Forces and potentials from energy bounds for ¹A₁′ and ³E₁′ in H₇⁵⁺ (regular heptagon, R = 2 bohr)

Two electrons move in the continuum around fixed nuclei: H(1), H(2), H(3), H(4), H(5), H(6) and H(7) go round a regular heptagon of side R, where R = 2. In atomic units Ĥ = h₁ + h₂ + 1/r₁₂, with h = −∇²/2 − 1/r_H(1) − 1/r_H(2) − 1/r_H(3) − 1/r_H(4) − 1/r_H(5) − 1/r_H(6) − 1/r_H(7). Energies omit the nuclear repulsion, 7·1/2 + 7·1/3.604 + 7·1/4.494 ≈ 7.000. The point group is D7h, with H(1) at (2.30, 0, 0) and the others placed by symmetry. In each of the sectors ¹A₁′ (totally symmetric) and ³E₁′ (transforming like x), the levels are E₀ ≤ E₁ ≤ …, with each multiplet counted once. What does an enclosure of E₀ prove about the exact state?

Bounds are rounded outwards (lower ones and ρ down, upper ones up), and the factor 2λ + 2c − s is rounded up. Relative widths come from the printed numbers.

Certified lower bounds on the levels of h include −2.8162 (1a₁′), −2.5887 (1e₁′), −2.2189 (1e₂′) and −1.9080 (2a₁′). Their sums bound the levels of Ĥ, as the repulsion is positive. Bazley's projection, 1/r₁₂ ≥ (Q r₁₂ Q)⁻¹ with Q spanned by the pairs of 16 orbitals, restores part of it:

sector | some low configurations without repulsion | Bazley's E₀ ≥ | Bazley's E₁ ≥
¹A₁′ | (1a₁′)² −5.6324, (1e₁′)² −5.1774, 1a₁′ 2a₁′ −4.7242 | −5.2489 | −4.7274
³E₁′ | 1a₁′ 1e₁′ −5.4049, 1e₁′ 1e₂′ −4.8076, 1e₁′ 2a₁′ −4.4967 | −5.1115 | −4.4713

A normalized ψ of K correlated Gaussians has λ = ⟨Ĥ⟩ and r = (Ĥ − λ)ψ. Even with half its kinetic energy, h is certified to stay above −3.9. So with T the electrons' kinetic energy and any s > 0, Ĥ + c ≥ (T + s)/2 for c = 7.8 + s/2. Given ρ ≤ E₁ and μ ≥ ⟨r|(Ĥ + c)⁻¹|r⟩, the weighted Temple inequality bounds λ − E₀ by ε = μ(ρ + c)/(ρ − λ). Where Bazley's bound on E₀ is closer, ε is the distance to that. The part χ of ψ orthogonal to the exact state lies above ρ and has ⟨χ|Ĥ − E₀|χ⟩ ≤ ε, so ‖χ‖² ≤ b = ε/(ρ − λ) and ⟨χ|T|χ⟩ ≤ τ = 2ε + (2λ + 2c − s)b. By hydrogen's inequality ⟨χ|1/r|χ⟩ ≤ ‖χ‖‖∇χ‖, its 1/r₁₂ is at most √(bτ), and its Σ1/r over both electrons twice that. For an operator A ≥ 0, √⟨A⟩ obeys the triangle inequality, so the exact mean lies between the two values (√⟨ψ|A|ψ⟩ ± √⟨χ|A|χ⟩)², once the larger is divided by 1 − b. Each step is rounded outwards, with μ covering the rounding of λ, and each ± has one more unit in its last digit for the rounding of the root before it. Each Σ1/r is averaged over equivalent centres.

¹A₁′ has ρ = −4.728, s = 1 and c = 8.3. Some smaller bases give:

K | λ | μ | ε | b | τ | √(T in ψ) ± √τ | exact T
8 | −5.2390 | 0.00719 | 0.0099 | 0.0194 | 0.120 | 1.003 ± 0.348 | [0.4, 1.9]
16 | −5.2415 | 0.00148 | 0.0074 | 0.0145 | 0.0891 | 1.004 ± 0.300 | [0.4, 1.8]
32 | −5.24206 | 0.000225 | 0.00157 | 0.00306 | 0.0189 | 1.005 ± 0.139 | [0.74, 1.32]

At K = 64 (71 s), λ = −5.242132 and μ = 2.38×10⁻⁵. Rounding up, ε = 0.000166, b = 0.000166/0.514132 = 0.000323, τ = 2·0.000166 + 5.12·0.000323 = 0.00199 and √(bτ) = 0.000802.

A | mean in ψ | its root ± √(bound in χ) | exact mean | relative width
T | 1.00989 | 1.0049 ± 0.0448 | [0.92, 1.11] | 19%
1/r₁₂ | 0.33679 | 0.5803 ± 0.0285 | [0.304, 0.371] | 20%
Σ1/r_H(1) | 0.94126 | 0.9702 ± 0.0402 | [0.86, 1.03] | 18%

³E₁′ has ρ = −4.472, s = 1 and c = 8.3. Some smaller bases give:

K | λ | μ | ε | b | τ | √(T in ψ) ± √τ | exact T
8 | −5.1045 | 0.00773 | 0.0070 | 0.0111 | 0.0740 | 1.110 ± 0.274 | [0.6, 2.0]
16 | −5.1071 | 0.00206 | 0.0044 | 0.00693 | 0.0462 | 1.112 ± 0.216 | [0.80, 1.78]
32 | −5.10793 | 0.000304 | 0.00183 | 0.00288 | 0.0192 | 1.112 ± 0.140 | [0.94, 1.58]

At K = 64 (68 s), λ = −5.108031 and μ = 4.34×10⁻⁵. Rounding up, ε = 0.000262, b = 0.000262/0.636031 = 0.000412, τ = 2·0.000262 + 5.39·0.000412 = 0.00275 and √(bτ) = 0.00107.

A | mean in ψ | its root ± √(bound in χ) | exact mean | relative width
T | 1.23763 | 1.1125 ± 0.0526 | [1.12, 1.36] | 19%
1/r₁₂ | 0.28534 | 0.5342 ± 0.0329 | [0.251, 0.322] | 25%
Σ1/r_H(1) | 0.94729 | 0.9733 ± 0.0464 | [0.85, 1.05] | 21%

The total energy E is E₀ ∈ [λ − ε, λ] plus the centres' own 7. The virial theorem gives the force on a uniform stretch, −R dE/dR = E + ⟨T⟩:

state | E | E + ⟨T⟩ | dE/dR | the frame tends to
¹A₁′ | [1.7577, 1.7579] | [2.6777, 2.8679] | [−1.434, −1.338] | expand
³E₁′ | [1.8917, 1.8920] | [3.0117, 3.2520] | [−1.63, −1.50] | expand

The exact means are ordered (with overlapping ones in braces) as follows.
T: ¹A₁′ < ³E₁′
1/r₁₂: {³E₁′, ¹A₁′}
Σ1/r_H(1): {³E₁′, ¹A₁′}